Exactly solvable pieces for the spin-1/2 Heisenberg model on the pendant-spin body-centred cubic lattice, J = (1, 2/3)

Spins 1/2 sit on the infinite body-centred cubic lattice with one extra site hanging from every site. Its 3D cell has two sites (A, B), and A(1,0,0) is A shifted by (1,0,0) cells. Each cell's five bonds form two symmetry classes:
class 1, J₁ = 1: A–A(1,0,0), A–A(0,1,0), A–A(0,0,1), A–A(1,1,1) (making a connected net)
class 2, J₂ = 2/3: A–B (to the pendant sites, making dimers)
H = Σ J Sᵢ·Sⱼ counts each bond once, with ħ = 1. Bound the ground-state energy per site, e.

Decimal bounds are rounded outwards (lower ones down, upper ones up). Gaps and percentages come from the printed numbers.

Let cₖ be the mean of ⟨S·S⟩ over class k. The classes have 2 and 1/2 bonds per site, so e = 2c₁ + (1/3)c₂. An operator inequality on a small piece, averaged over its symmetry copies, constrains c₁ and c₂ in any state. Minimizing e under such constraints gives a lower bound. A piece's sites are numbered as listed, and a sum of spins shares its letter with its quantum number.

Single bonds allow −3/4 ≤ c₁, c₂ ≤ 1/4, so e ≥ −7/4, with the optimum c = (−3/4, −3/4).

Stars.
(a) On the four-arm star {A, B, A(1,0,0), A(−1,0,0), A(0,1,0)}, K = S₂+S₃+S₄+S₅ and T = S₁+K give S₁·K = (1/2)T(T+1) − (1/2)K(K+1) − 3/8, with minimum −3/2 at (K, T) = (2, 3/2) (next −1 at (1, 1/2), then 0 at (0, 1/2)). Its bonds 1–3, 1–4, 1–5 (class 1) and 1–2 (class 2) give 3c₁ + c₂ ≥ −3/2, which the last optimum's −3 violates.
(b) On the nine-arm star {A, B, A(1,0,0), A(−1,0,0), A(0,1,0), A(0,−1,0), A(0,0,1), A(0,0,−1), A(1,1,1), A(−1,−1,−1)}, K = S₂+…+S₁₀ and T = S₁+K give S₁·K = (1/2)T(T+1) − (1/2)K(K+1) − 3/8, with minimum −11/4 at (K, T) = (9/2, 4) (next −9/4 at (7/2, 3), then −7/4 at (5/2, 2)). Its bonds 1–3, 1–4, 1–5, 1–6, 1–7, 1–8, 1–9, 1–10 (class 1) and 1–2 (class 2) give 8c₁ + c₂ ≥ −11/4, which the last optimum's −27/4 violates.
By (a) and (b), e = (2/15)(3c₁ + c₂) + (1/5)(8c₁ + c₂) ≥ −1/5 − 11/20 = −3/4, now at c = (−1/4, −3/4).

Complete multipartite pieces.
(c) On the complete bipartite graph of 2 + 4 sites {A, A(1,1,0), A(1,0,0), A(0,1,0), A(0,0,−1), A(1,1,1)}, K = S₁+S₂, L = S₃+S₄+S₅+S₆ and T = K+L give K·L = (1/2)T(T+1) − (1/2)L(L+1) − (1/2)K(K+1), with minimum −3 at (K, L, T) = (1, 2, 1) (next −2 at (1, 1, 0)). Its eight bonds of class 1 give 8c₁ ≥ −3, which the last optimum's −2 satisfies.
They gain nothing, as c = (−1/4, −3/4) still satisfies the one inequality kept for these pieces.

Trial states give upper bounds.
Put B down and A up, reversing with each step along the first, second or third axis. Then 4 of 4 and 1 of 1 bonds are antiparallel, so c = (−1/4, −1/4) and e ≤ −7/12 < −0.5833.
On each antiparallel bond, with i up and j down, now apply exp(−2iθ SˣᵢSʸⱼ), and write s = sin θ, u = cos θ. These gates commute, and a partner of spin S shortens a site's mean spin by u^(2S). Summing 2S over a site's partners gives m = 9 (A) and 1 (B). With g = uᵐ⁻¹, a gated bond's ⟨S·S⟩ is multiplied by gᵢgⱼ + s(gᵢ + gⱼ):
  c₁ = −(1/4)u¹⁶ − (1/2)su⁸
  c₂ = −(1/4)u⁸ − (1/4)s − (1/4)su⁸
At s = 0.12, c ≈ (−0.27923, −0.29422) and e ≤ −0.6565.

Each row keeps the pieces above it, except in the last column. Gaps run from the exact fractions above to the −0.6565 of the gated state, relative to its magnitude.
pieces added | inequalities kept for these pieces (the strongest for each left side) | e ≥ | gap | e ≥ from these and single bonds
single bonds | 4 | −1.7500 | 167% | −1.7500
stars | 5 | −0.7500 | 14% | −0.7500
complete multipartite pieces | 1 | −0.7500 | 14% | −1.0000
The last column also rests on:
  for complete multipartite pieces, e = (1/3)c₂ + (1/4)(8c₁) ≥ −1/4 − 3/4 = −1
Of the inequalities kept in all rows together, three aren't printed above, as no bound in the table needs them.

So −0.7500 ≤ e ≤ −0.6565. The gated state leaves slack 0.3681 in (a) and 0.2219 in (b). Multiplied by 2/15 and 1/5, that is 52.5% and 47.5% of the gap of 0.0935. With e ≤ −0.6565, the inequalities above force −0.375 ≤ c₁ ≤ −0.203.

Varying J₂ alone also uses:
  8c₁ ≥ −5/2, from equal weights on the eight-arm star {A, A(1,0,0), A(−1,0,0), A(0,1,0), A(0,−1,0), A(0,0,1), A(0,0,−1), A(1,1,1), A(−1,−1,−1)}
The bound is then a broken line:
J₂ | optimal c | e ≥
0 to 1/2 | (−5/16, −1/4) | −5/8 − (1/8)J₂
1/2 to 2 | (−1/4, −3/4) | −1/2 − (3/8)J₂